A waveguide of width 3 with two bulges

x | 0 | 4 | 8 | 10 | 13 | 16 | 20 | 23
ceiling | 3 | 3 | 2 | 3 | 2 | 3 | 0 | 2
floor | 0 | −1 | 0 | 1 | 0 | −1 | −1 | −1

Two hard walls run straight between these heights, and level beyond them. Bound the eigenvalues λₙ of −∇² below the continuum.

Bounds are rounded outwards (lower ones down, upper ones up), and all levels with the potential V are rounded down. Gaps and percentages come from the printed numbers.

The continuum's edge is π²/9 = 1.096623. A cross-section of width w costs at least V = π²/w², so the lowest level of −f″ + Vf is a lower bound. Trial states f(x) times the local transverse ground state instead see W = V + (π²(a² + ab + b²)/3 + (a − b)²/4)/w², where a and b are the floor's and ceiling's slopes. So every level of −f″ + Wf is an upper bound (Born–Huang).

x | w | a, b | Ww²
0 to 4 | 3 to 4 | −1/4, 0 | 49π²/48 + 1/64 = 10.09
4 to 8 | 4 to 2 | 1/4, −1/4 | 49π²/48 + 1/16 = 10.14
8 to 10 | 2 | 1/2, 1/2 | 5π²/4 = 12.34
10 to 13 | 2 | −1/3, −1/3 | 10π²/9 = 10.97
13 to 16 | 2 to 4 | −1/3, 1/3 | 28π²/27 + 1/9 = 10.35
16 to 20 | 4 to 1 | 0, −3/4 | 19π²/16 + 9/64 = 11.86
20 to 23 | 1 to 3 | 0, 2/3 | 31π²/27 + 1/9 = 11.44

At the energy edge − κ², the solution that decays on the left starts with f′/f = κ. By Sturm, a level lies lower exactly if f has a node or ends with f′/f < −κ. In unit steps, integrate with each step's least V at κ = 0.52, and with its largest W at κ = 0.32. The integration carries unrounded values.

to x | w there | least V | f′/f | largest W | f′/f
1 | 13/4 | 0.934 | 0.416 | 1.121 | 0.338
2 | 7/2 | 0.806 | 0.278 | 0.955 | 0.222
3 | 15/4 | 0.702 | 0.115 | 0.824 | 0.034
4 | 4 | 0.617 | −0.098 | 0.718 | −0.262
5 | 7/2 | 0.617 | −0.361 | 0.828 | −0.607
6 | 3 | 0.806 | −0.601 | 1.126 | −1.148
7 | 5/2 | 1.097 | −0.786 | 1.622 | −14.2
8 | 2 | 1.579 | −0.488 | 2.534 | node
9 | 2 | 2.467 | 0.905 | 3.084 | –
10 | 2 | 2.467 | 1.248 | 3.084 | –
11 | 2 | 2.467 | 1.278 | 2.742 | –
12 | 2 | 2.467 | 1.281 | 2.742 | –
13 | 2 | 2.467 | 1.281 | 2.742 | –
14 | 8/3 | 1.388 | 0.843 | 2.587 | –
15 | 10/3 | 0.888 | 0.495 | 1.455 | –
16 | 4 | 0.617 | 0.176 | 0.931 | –
17 | 13/4 | 0.617 | −0.042 | 1.123 | –
18 | 5/2 | 0.934 | 0.065 | 1.898 | –
19 | 7/4 | 1.579 | 0.639 | 3.873 | –
20 | 1 | 3.223 | 1.491 | 11.861 | –
21 | 5/3 | 3.553 | 1.645 | 11.443 | –
22 | 7/3 | 1.813 | 1.063 | 4.119 | –
23 | 3 | 1.097 | 0.663 | 2.102 | –

The first ends above −0.52 with no node, so no level is below 0.8262. The second has a node, so λ₁ ≤ 0.9943. These and finer steps give these levels, where with V only the first is a bound:

step | levels with V | with W
1 | 0.8282, 0.9762 | 0.9883
1/4 | 0.8732, 1.08698 | 0.9266
1/32 | 0.8881 | 0.9105

Cutting off a lead 1.5 widths down with a Robin wall of coefficient κ leaves a tail that costs at least its threshold minus κ². So λₙ is at least the smaller of that and the cut region's n-th level, which finite elements bound by Lehmann–Goerisch. The same functions, with tails that decay at the rate κ, give upper bounds. Binding is the edge minus the upper bound.

n | κ | lower | upper | binding/edge | gap/binding
1 | 0.4373 | 0.905293 | 0.905295 | 17.4% | 0.0010%

Neumann cuts at x = 0 and 23 leave level 2 at or above 1.215, so exactly one level lies below the edge. Of the binding energy of λ₁, in steps of 1/32, V gives 109%, and W gives 97%.